Handy–Bessis bounds for a symmetric top in the potential 25 cos³θ, with M = 1 and K = 1

A symmetric top, whose axis is at an angle θ to a field, has H = J² + V with V = 25 cos³θ. Energies are in units of the rotational constant B, and leave out the constant (A − B)K². The angular momentum is M = 1 about the field and K = 1 about the axis, and J is not truncated. Bound the lowest level of this sector, E₀.

Bounds, including derived ones, are rounded outwards (lower ones down, upper ones up). Widths and widening factors come from the printed numbers, and keep two significant digits.

Let z = cos θ, with a prime for d/dz. The lowest state has no node, so μₜ = ∫zᵗ Gψ dz, with G = (1 + z), are the moments of a positive measure. For a test function Gh, (H − E)Gh = GR with
  R = (z² − 1)h″ + (4z − 2)h′ + (25z³ + 2 − E)h.
At E = E₀, ∫GRψ dz = 0. Taking h = zᵗ gives
  25μₜ₊₃ + [(t + 1)(t + 2) − E]μₜ − 2tμₜ₋₁ − t(t − 1)μₜ₋₂ = 0
With μ₀ = 1, in terms of E, μ₁ and μ₂,
  μ₃ = −0.08 + 0.04E
  μ₄ = 0.08 − 0.24μ₁ + 0.04Eμ₁
  μ₅ = 0.08 + 0.16μ₁ − 0.48μ₂ + 0.04Eμ₂
  μ₆ = (40 − 22E + E² + 150μ₁ + 150μ₂)/625

Their Hankel matrix must be positive, also when weighted by 1 − z². For instance,
  μ₂μ₄ − μ₃² = (−4 + 4E − E² + 50μ₂ − 150μ₁μ₂ + 25Eμ₁μ₂)/625 ≥ 0
  μ₄μ₆ − μ₅² = (−20 − 44E + 2E² − 340μ₁ + 172Eμ₁ − 28E²μ₁ + E³μ₁ + 1500μ₂ − 100Eμ₂ − 1300μ₁² + 150Eμ₁² + 1500μ₁μ₂ − 50Eμ₁μ₂ − 3600μ₂² + 600Eμ₂² − 25E²μ₂²)/15625 ≥ 0
Where that fails, some h has R > 0, which the integral above forbids at E₀. At E = 1.5,
  h = −z⁷ + 2z⁶ − z⁵ + 0.6z⁴ − z³ + 0.9z² − 0.83z + 0.48
  h′ = −7z⁶ + 12z⁵ − 5z⁴ + 2.4z³ − 3z² + 1.8z − 0.83
  h″ = −42z⁵ + 60z⁴ − 20z³ + 7.2z² − 6z + 1.8
  R = −25z¹⁰ + 50z⁹ − 25z⁸ − 55.5z⁷ + 98z⁶ − 53.65z⁴ + 8.7z³ + 8.25z² − 1.335z + 0.1
R is positive for −1 < z < 1, with minimum 0.023 at z ≈ −0.561. As h > 0 too, the local energy E + R/h exceeds E, and E₀ > 1.5 (Barta).
At E = 6,
  h = −z³ + 100z − 70
  h′ = −3z² + 100
  h″ = −6z
  R = −25z⁶ + 2500z⁴ − 1764z³ + 6z² + 6z + 80
R is positive for −1 < z < 1, with minimum 19 at z ≈ 0.527. Here h changes sign at z ≈ 0.703. Kept only where h < 0, so that hR < 0, the test function is a trial state of energy below E, so E₀ < 6.
At E = 3,
  h = z⁵ − 2z⁴ + 1.5z³ − z² + 1.3z − 0.7
  h′ = 5z⁴ − 8z³ + 4.5z² − 2z + 1.3
  h″ = 20z³ − 24z² + 9z − 2
  R = 25z⁸ − 50z⁷ + 37.5z⁶ + 14z⁵ − 31.5z⁴ + 4z³ + 6z² − 1.1z + 0.1
R is positive for −1 < z < 1, with minimum 0.051 at z ≈ 0.0908. Here h changes sign at z ≈ 0.844, so E₀ < 3.
The table has the best bounds found as more moments are used, each with an exactly checked h. Diagonalization guides the search for E. The interval's width is relative to the first excitation energy in this sector, E₁ − E₀ ≈ 5.16.

moments up to | matrix size | E₀ | width | seconds
z⁴ | 3 | [−20.3, 5.2] | 4.9 | 0.04
z⁶ | 4 | [−7.1, 4.6] | 2.3 | 0.03
z⁸ | 5 | [−0.8, 2.9] | 0.72 | 0.04
z¹⁰ | 6 | [1.68, 2.32] | 0.12 | 0.04
z¹² | 7 | [2.097, 2.169] | 0.014 | 0.04
z¹⁴ | 8 | [2.1415, 2.1478] | 0.0012 | 0.05
z¹⁶ | 9 | [2.14524, 2.14571] | 9.1×10⁻⁵ | 0.06
z²⁰ | 11 | [2.1455268, 2.1455283] | 2.9×10⁻⁷ | 0.09

With moments up to z¹⁰: leaving out the matrix weighted by 1 − z² widens the interval to [−69.3, 2.32], by a factor of 110.

E₀ is concave in the coefficient of z³ in V, with slope ⟨z³⟩. The same method gives E₀ ≥ 2.3235769 at 24 and E₀ ≥ 1.9524631 at 26. The chords to E₀ ≤ 2.1455283 at 25 put ⟨z³⟩ in [−0.194, −0.178], and diagonalization gives −0.186.

Let E* be the lowest level for M = 2. With test functions (1 − z)^(1/2) (1 + z)^(3/2) h,
  R = (z² − 1)h″ + (6z − 2)h′ + (25z³ + 6 − E)h
  25μₜ₊₃ + [(t + 2)(t + 3) − E]μₜ − 2tμₜ₋₁ − t(t − 1)μₜ₋₂ = 0
  μ₃ = −0.24 + 0.04E
  μ₄ = 0.08 − 0.48μ₁ + 0.04Eμ₁
  μ₅ = 0.08 + 0.16μ₁ − 0.8μ₂ + 0.04Eμ₂
At E = 7.04,
  h = −z⁷ + 2z⁶ − 1.4z⁵ + 2z⁴ − 2.3z³ + z² − 2.07z + 2.003
  h′ = −7z⁶ + 12z⁵ − 7z⁴ + 8z³ − 6.9z² + 2z − 2.07
  h″ = −42z⁵ + 60z⁴ − 28z³ + 24z² − 13.8z + 2
  R = −25z¹⁰ + 50z⁹ − 35z⁸ − 32.96z⁷ + 86.42z⁶ − 25.544z⁵ − 27.83z⁴ + 9.267z³ + 2.76z² − 0.4672z + 0.05688
R is positive for −1 < z < 1, with minimum 0.010 at z ≈ −0.407. Also h > 0, so E* > 7.04.
At E = 7.34,
  h = z⁵ − 5z⁴ + 5.5z³ − 1.8z² + 5z − 5.13
  h′ = 5z⁴ − 20z³ + 16.5z² − 3.6z + 5
  h″ = 20z³ − 60z² + 33z − 3.6
  R = 25z⁸ − 125z⁷ + 137.5z⁶ + 3.66z⁵ − 58.3z⁴ + 16.38z³ + 4.212z² − 2.5z + 0.4742
R is positive for −1 < z < 1, with minimum 0.059 at z ≈ 0.534. Here h < 0, so the local energy E + R/h is below E, and E* < 7.34.
Moments up to z²⁰ put E* in [7.17258095, 7.17258108], and E* − E₀ in [5.02705265, 5.02705428].